The monomer–dimer gas on a two-dimensional net with coordination 4 and 5

The infinite net has sites A, B, C and D in each cell (r₁,r₂). The bonds are A–B, A–C, A–C(1,0), A–C(0,−1), A–D(1,−1), B–D, B–D(1,0), B–D(0,−1), C–D and their translates, where a bare letter means cell 0. Dimers cover bonds, no two sharing a site, with activity z = 1. Bound the pressure p = lim (ln Z)/N per site.

Bounds are rounded outwards (lower ones down, upper ones up). Gaps and percentages come from the printed numbers.

By Heilmann–Lieb the matching polynomial's roots are real, with squares x ≤ 4(5 − 1) = 16. So p is the mean of g(x) = ½ ln(1 + x), whose derivatives alternate in sign. By Godsil, ⟨xᵏ⟩ counts closed walks of length 2k on the tree of self-avoiding paths.

From A or D, the paths of 1, 2, … steps number 5, 16, 60, 198, 666, and the closed walks of 2, 4, … steps 5, 5² + 4×3 + 4 = 41, 5³ + 2×5×16 + 4×3² + 4² + 60 = 397, then 4183 and 46373.
From B or C, the paths of 1, 2, … steps number 4, 16, 52, 186, 614, and the closed walks of 2, 4, … steps 4, 4² + 4×4 = 32, 4³ + 2×4×16 + 4×4² + 52 = 308, then 3238 and 35856.
With three rings of 4 bonds per cell, the mean first departs from that on the tree of all non-reversing paths at k = 4: 7433/2 − 8×3/4 = 7421/2.

For k = 0, 1, …, the moments mₖ = ⟨xᵏ⟩ begin 1, 9/2, 73/2, 705/2, 7421/2, 82229/2, 942547/2, 11065469/2. The means of (16 − x)xᵏ begin 23/2, 71/2, 463/2, 3859/2, 36507/2, 373117/2.

A Gauss, Radau or Lobatto rule replaces the spectrum by a few weighted nodes with the same moments up to order K, fixing none, one or both ends of x's range as nodes. The others are the roots of a polynomial that is orthogonal under the weight which vanishes at those ends. The rule integrates a Hermite interpolant of g, whose remainder has one sign, so rules with a node at 0 give lower bounds and the others upper bounds.
K = 1: Lobatto gives (23/32) g(0) + (9/32) g(16), so p ≥ 0.398.
   Gauss gives g(9/2), so p ≤ 0.853.
K = 2: Radau gives (65/146) g(0) + (81/146) g(73/9), so p ≥ 0.612.
   Radau gives (529/594) g(71/23) + (65/594) g(16) ≈ 0.627 + 0.155, so p ≤ 0.782.
K = 3: Lobatto gives (701/1852) g(0) + 0.5743 g(463/71) + (127/2692) g(16) ≈ 0 + 0.579 + 0.067, so p ≥ 0.646.
   Gauss, from the roots of 65x² − 753x + 1016, gives 0.6526 g(1.559) + 0.3474 g(10.03) ≈ 0.307 + 0.417, so p ≤ 0.724.
K = 4: Radau, from the roots of 254x² − 3831x + 11177, gives 0.2871 g(0) + 0.4786 g(3.954) + 0.2343 g(11.13) ≈ 0 + 0.383 + 0.292, so p ≥ 0.675.
   Radau, from the roots of 1402x² − 13971x + 14905, gives 0.58458 g(1.2150) + 0.3941 g(8.750) + 0.02135 g(16) ≈ 0.2324 + 0.4487 + 0.0302, so p ≤ 0.712.
K = 5: Lobatto, from the roots of 2981x² − 40264x + 100543, gives 0.2592 g(0) + 0.4514 g(3.307) + 0.2798 g(10.20) + 0.009572 g(16) ≈ 0 + 0.3296 + 0.3380 + 0.0136, so p ≥ 0.681.
   Gauss, from the roots of 6417x³ − 118288x² + 531471x − 336100, gives 0.46594 g(0.7536) + 0.36432 g(5.899) + 0.16974 g(11.78) ≈ 0.131 + 0.352 + 0.216, so p ≤ 0.699.
K = 6: Radau, from the roots of 168050x³ − 3666078x² + 22490117x − 33810289, gives 0.21233 g(0) + 0.37674 g(2.233) + 0.28142 g(7.390) + 0.12951 g(12.19) ≈ 0 + 0.2210 + 0.2993 + 0.1670, so p ≥ 0.6873.
   Radau, from the roots of 2084870x³ − 35294566x² + 141413863x − 75848415, gives 0.429775 g(0.632464) + 0.358776 g(5.16967) + 0.20720 g(11.127) + 0.004245 g(16) ≈ 0.10531 + 0.32642 + 0.25853 + 0.00601, so p ≤ 0.6963.

Gaps are relative to the last row's midpoint, p ≈ 0.691, and some odd K are skipped.
K | p ≥ | p ≤ | gap/p
6 | 0.6873 | 0.6963 | 1.3%
7 | 0.6887 | 0.6933 | 0.67%
8 | 0.6902 | 0.6927 | 0.36%
10 | 0.69099 | 0.69166 | 0.097%
12 | 0.69119 | 0.69140 | 0.030%
14 | 0.691258 | 0.691316 | 0.0084%
These rules and 14 exact moments took 3 s. The Mayer series begins 9/4 − 73/8 + 235/4 − 7421/16 ≈ −411.9, with growing terms. Over a range of z, K = 8 gives:
z | p ≥ | p ≤
1/4 | 0.321430 | 0.321455
1/2 | 0.48639 | 0.48674
1 | 0.6902 | 0.6927
2 | 0.9255 | 0.9355
4 | 1.183 | 1.211
10 | 1.544 | 1.614

The covered share of the sites is ρ = ⟨zx/(1 + zx)⟩. Its derivatives in x alternate too, and the rules without the top node are Padé approximants. These are the first few.
ρ ≤ 9z/(2 + 9z) ≤ 0.8182
ρ ≥ 81z/(18 + 146z) ≥ 0.4939
ρ ≤ (585z + 2032z²)/(130 + 1506z + 2032z²) ≤ 0.7135
ρ ≥ (2286z + 15937z²)/(508 + 7662z + 22354z²) ≥ 0.5970
ρ ≤ (57753z + 596151z² + 672200z³)/(12834 + 236576z + 1062942z² + 672200z³) ≤ 0.6683
K = 14 gives 0.64282 ≤ ρ ≤ 0.64328. The Bethe approximation, which ignores rings, gives p ≈ 0.69073, and that lies 0.076% of p below the lower bound.